Energy bounds for the spin-½ Heisenberg chain with bonds from the substitution A → ABBB, B → AA

An infinite chain has spins Sₙ of length ½ (ħ = 1). A bond of type A adds −0.5 Sₙ·Sₙ₊₁ to H, and one of type B adds Sₙ·Sₙ₊₁. The letters are those of the infinite word that A → ABBB, B → AA generates. Bound the ground-state energy per site, e.

Bounds are rounded outwards (lower ones down, upper ones up). Gaps come from the printed bounds.

The word begins ABBBAAAAAAABBBABBBABBBAB. The letter counts transform by [[1, 2], [3, 0]], with leading eigenvalue 3, so A and B have frequencies 1/2 and 1/2. Counting longer words in the substituted ones gives theirs likewise. Share each term equally among the windows of three spins that hold it. H is the sum of the windows' operators, so e is at least the mean of their lowest levels.

bonds | frequency | operator | lowest level
AA | 1/3 | −0.25 S₁·S₂ − 0.25 S₂·S₃ | −0.125
AB | 1/6 | −0.25 S₁·S₂ + 0.5 S₂·S₃ | −(1 + 2√7)/16 ≈ −0.39322
BA | 1/6 | 0.5 S₁·S₂ − 0.25 S₂·S₃ | −(1 + 2√7)/16 ≈ −0.39322
BB | 1/3 | 0.5 S₁·S₂ + 0.5 S₂·S₃ | −0.5

So e ≥ −0.3395.

On four spins equal shares give −0.3361. Shares may depend on the word, if they still add up along the chain. These optimized and rounded ones do better:

bonds | frequency | operator | lowest level
AAA | 5/18 | −0.1 S₁·S₂ − 0.3 S₂·S₃ − 0.1 S₃·S₄ | −0.125
AAB | 1/18 | −0.1 S₁·S₂ − 0.15 S₂·S₃ | −0.0625
ABB | 1/6 | −0.25 S₁·S₂ + 0.7 S₂·S₃ + 0.3 S₃·S₄ | −0.5815
BAA | 1/18 | −0.15 S₂·S₃ − 0.1 S₃·S₄ | −0.0625
BAB | 1/9 | 0 | 0
BBA | 1/6 | 0.3 S₁·S₂ + 0.7 S₂·S₃ − 0.25 S₃·S₄ | −0.5815
BBB | 1/6 | 0.3 S₁·S₂ + 0.4 S₂·S₃ + 0.3 S₃·S₄ | −(5 + 2√7)/20 ≈ −0.5146

So e ≥ −0.3213.

On five spins equal shares give −0.3273. These optimized and rounded ones do better:

bonds | frequency | operator | lowest level
AAAA | 2/9 | −0.2 S₂·S₃ − 0.3 S₃·S₄ | −0.125
AAAB | 1/18 | 0 | 0
AABB | 1/18 | −0.2 S₁·S₂ − 0.3 S₂·S₃ + 0.3 S₃·S₄ + 0.1 S₄·S₅ | −0.3232
ABBB | 1/6 | −0.2 S₁·S₂ + 0.5 S₂·S₃ + 0.4 S₃·S₄ + 0.2 S₄·S₅ | −0.5959
BAAA | 1/18 | −0.1 S₃·S₄ | −0.025
BABB | 1/9 | −0.1 S₂·S₃ + 0.3 S₃·S₄ + 0.1 S₄·S₅ | −0.2416
BBAA | 1/18 | 0.1 S₁·S₂ + 0.3 S₂·S₃ − 0.3 S₃·S₄ − 0.2 S₄·S₅ | −0.3232
BBAB | 1/9 | 0.1 S₁·S₂ + 0.3 S₂·S₃ | −(2 + √7)/20 ≈ −0.2323
BBBA | 1/6 | 0.2 S₁·S₂ + 0.4 S₂·S₃ + 0.5 S₃·S₄ − 0.2 S₄·S₅ | −0.5959

So e ≥ −0.3164.

From above, cut the chain into blocks in symmetrized ground states, so that cut bonds average to zero. For example, open blocks have ground energies −0.125 for A, −0.750 for B, −0.375 for AAA, −0.908 for AAB, −1.094 for ABB, −1.521 for BAB and −1.616 for BBB. Optimized cuts give e ≤ −0.270 for blocks of up to 2 spins, −0.297 for 4, −0.3040 for 6, −0.3053 for 8, −0.3074 for 10, −0.3078 for 12 and −0.3082 for 14. With up to six, the main blocks are BBB (67% of the spins) and AAAAA (33%). After 6 substitutions A and B become blocks of 862 and 596 spins that tile the chain with the frequencies of A and B. On them, matrix-product states of bond dimension 16 have energies of at most −255.77 and −197.57, so the mean energy over the mean length gives e ≤ −0.3109.

In the optimized lower bounds below, each window may pass to the next any operator on their common spins, which can beat the shares printed above. A gap is the distance to −0.3109, as a fraction of |e| ≈ 0.3109.

spins | words | equal shares | gap | optimized | gap | time
3 | 4 | −0.3395 | 9.2% | −0.3395 | 9.2% | 0.09 s
4 | 7 | −0.3361 | 8.1% | −0.3192 | 2.7% | 0.2 s
5 | 9 | −0.3273 | 5.3% | −0.3143 | 1.1% | 0.5 s
6 | 11 | −0.326 | 4.9% | −0.3132 | 0.74% | 1 s
7 | 13 | −0.323 | 3.9% | −0.3125 | 0.51% | 2 s
8 | 16 | −0.3213 | 3.3% | −0.3123 | 0.45% | 10 s

Hence −0.3123 ≤ e ≤ −0.3109. The lower bound comes from the optimized windows of eight spins in this table, by a separate certificate that is not printed.